A two-dimensional acceptor with heavy–light hole mixing

In effective atomic units H = ½p² + 0.3[(p_x² − p_y²)σ_x + 2p_xp_yσ_y] − 1/r, with Pauli matrices σ for the two hole subbands. Enclose E, the second level with F_z = L_z + σ_z = 3, in the 2D continuum.

Bounds are rounded outwards (lower ones down, upper ones up), and each ε up to which W ≥ 0 is proved is rounded down. Gaps and percentages come from the printed numbers.

The bands' inverse masses are 0.4 and 1.6. The kinetic energy is ½p·Gp for a 4×4 matrix G, whose symmetric choice has eigenvalues −0.2, 1 (×2) and 2.2. The momenta commute, so 0.6iε_abσ_z can be added to G_ab for free, which makes them 0.4 (×3) and 2.8.

The kinetic energy is at least 0.2p², and the sector's second Coulomb level has n = 7/2, so E ≥ −1/(2·0.4·3.5²) ≥ −0.10205.

To prove E ≥ ε, show that H − ε has at most one negative eigenvalue. For a share t of the kinetic energy, write H − ε = [t(p² + λ²)/2 − 1/r] + W. The bracket is diagonal in the Sturmians, which are Coulomb functions with the common exponent λ and ⟨1/r⟩ = 1. Its entries are tλn − 1, with n = radial nodes + |m| + ½, so only the first few are negative. W is a sum of squares ‖Xψ‖². Projecting each Xψ on a few Sturmians can only lower it, and leaves a finite matrix (Bazley–Fox).

Take t = 0.39, λ = 0.63 and ε = −0.0774, so that W = ½p·(G − 0.39)p + 0.0000045. Drop the last term, which is positive. Let c₁ to c₈ be ψ's coefficients on (n, m, spin) = (5/2, 2, ↑), (7/2, 2, ↑), (9/2, 2, ↑), (9/2, 4, ↓), (11/2, 2, ↑), (11/2, 4, ↓), (13/2, 2, ↑), (13/2, 4, ↓). The bracket is nonnegative on all others, and on these it gives
  −0.38575c₁² − 0.14005c₂² + 0.10565c₃² + 0.10565c₄² + 0.35135c₅² + 0.35135c₆² + 0.59705c₇² + 0.59705c₈².
Projected on n ≤ 11/2, the term in p·(G − t)p adds
  0.4747(c₁ + 0.4152c₂ − 0.08330c₃ − 1.311c₄ − 0.1555c₅ − 0.5343c₆ − 0.07997c₇ − 0.2172c₈)²
  + 0.5351(c₂ + 0.4213c₃ + 0.07831c₄ − 0.3746c₅ − 1.287c₆ − 0.1926c₇ − 0.5232c₈)²
  + 0.4907(c₃ + 0.1859c₄ + 0.008016c₅ + 0.002276c₆ − 0.4572c₇ − 1.242c₈)²
  + 0.02747(c₄ + 0.2552c₆ − 0.03496c₈)²
  + 0.009411(c₅ + (10√3/61)c₆ + (√2/2)c₇ + (10√15/61)c₈)²
  + 0.02391(c₆ + (√5/5)c₈)²
  + 0.003150(c₇)²
  + 0.01869(c₈)².
The sum has the diagonal 0.0890, 0.477, 0.695, 0.969, 0.447, 1.40, 0.730, 1.55. Eliminating c₈ down to c₁ gives the pivots 1.55, 0.654, 1.28, 0.382, 0.904, 0.308, 0.0062, −0.344. With only one negative pivot, E ≥ −0.0774.

Now every square is projected on n ≤ N + 1. The upper bound is Rayleigh–Ritz's on n ≤ N, with its own λ, and both are checked in interval arithmetic.
N | functions | λ | t | lower | upper | gap/binding | seconds, given λ
7/2 | 2 | 0.65 | 0.37 | −0.0782 | −0.040 | 0.51 | 0.04
9/2 | 4 | 0.6 | 0.398 | −0.0765 | −0.049 | 0.37 | 0.05
13/2 | 8 | 0.6 | 0.398 | −0.07458 | −0.07359 | 0.013 | 0.04
17/2 | 12 | 0.6 | 0.398 | −0.074386 | −0.07422 | 0.0022 | 0.05
23/2 | 18 | 0.8 | 0.23 | −0.0743391 | −0.0743256 | 1.8e-4 | 0.05
31/2 | 26 | 1 | 0.14 | −0.07433054 | −0.07432927 | 1.7e-5 | 0.05
43/2 | 38 | 1.2 | 0.1 | −0.074329757 | −0.074329671 | 1.2e-6 | 0.05
59/2 | 54 | 1.2 | 0.1 | −0.0743296947 | −0.0743296872 | 1.0e-7 | 0.06
The binding energy obeys 0.0743296872 ≤ −E ≤ 0.0743296947, and relative gaps use its lower end. The earlier lower bounds fall short of the best upper one by 37% (heaviest mass) and 4.1% (the worked projection).

At N = 31/2 and λ = 1, a small t leaves more Sturmians with tλn < 1, and a large t makes W ≥ 0 fail sooner:
t | 1/(tλ) | W ≥ 0 is proved up to ε = | lower
0.01 | 100 | −0.00500 | none found
0.04 | 25.0 | −0.02000 | none found
0.08 | 12.5 | −0.04000 | −0.0743310
0.14 | 7.14 | −0.07000 | −0.07433054
0.26 | 3.85 | −0.13000 | −0.1301

The best Ritz function's moments (uncertified) are ⟨1/r⟩ ≈ 0.149, ⟨r⟩ ≈ 9.00, ⟨p²⟩ ≈ 0.345 and ⟨σ_z⟩ ≈ 0.508. The weights of abs(m) = 2 and 4 are 0.75385 and 0.24615.

Other levels, bounded the same way:
sector | level | lower | upper | level − E ≥ | ≤
F_z = 1 | 1 | −2.88438 | −2.88395 | −2.81006 | −2.80962
F_z = 2 | 1 | −0.348461 | −0.348457 | −0.274132 | −0.274127
F_z = 3 | 1 | −0.135173 | −0.135168 | −0.060844 | −0.060838

Varying a factor on the mixing:
factor | binding at least | at most
0.3 | 0.043168 | 0.043171
0.6 | 0.050532 | 0.050537
0.9 | 0.065847 | 0.065848
1 | 0.074329 | 0.074330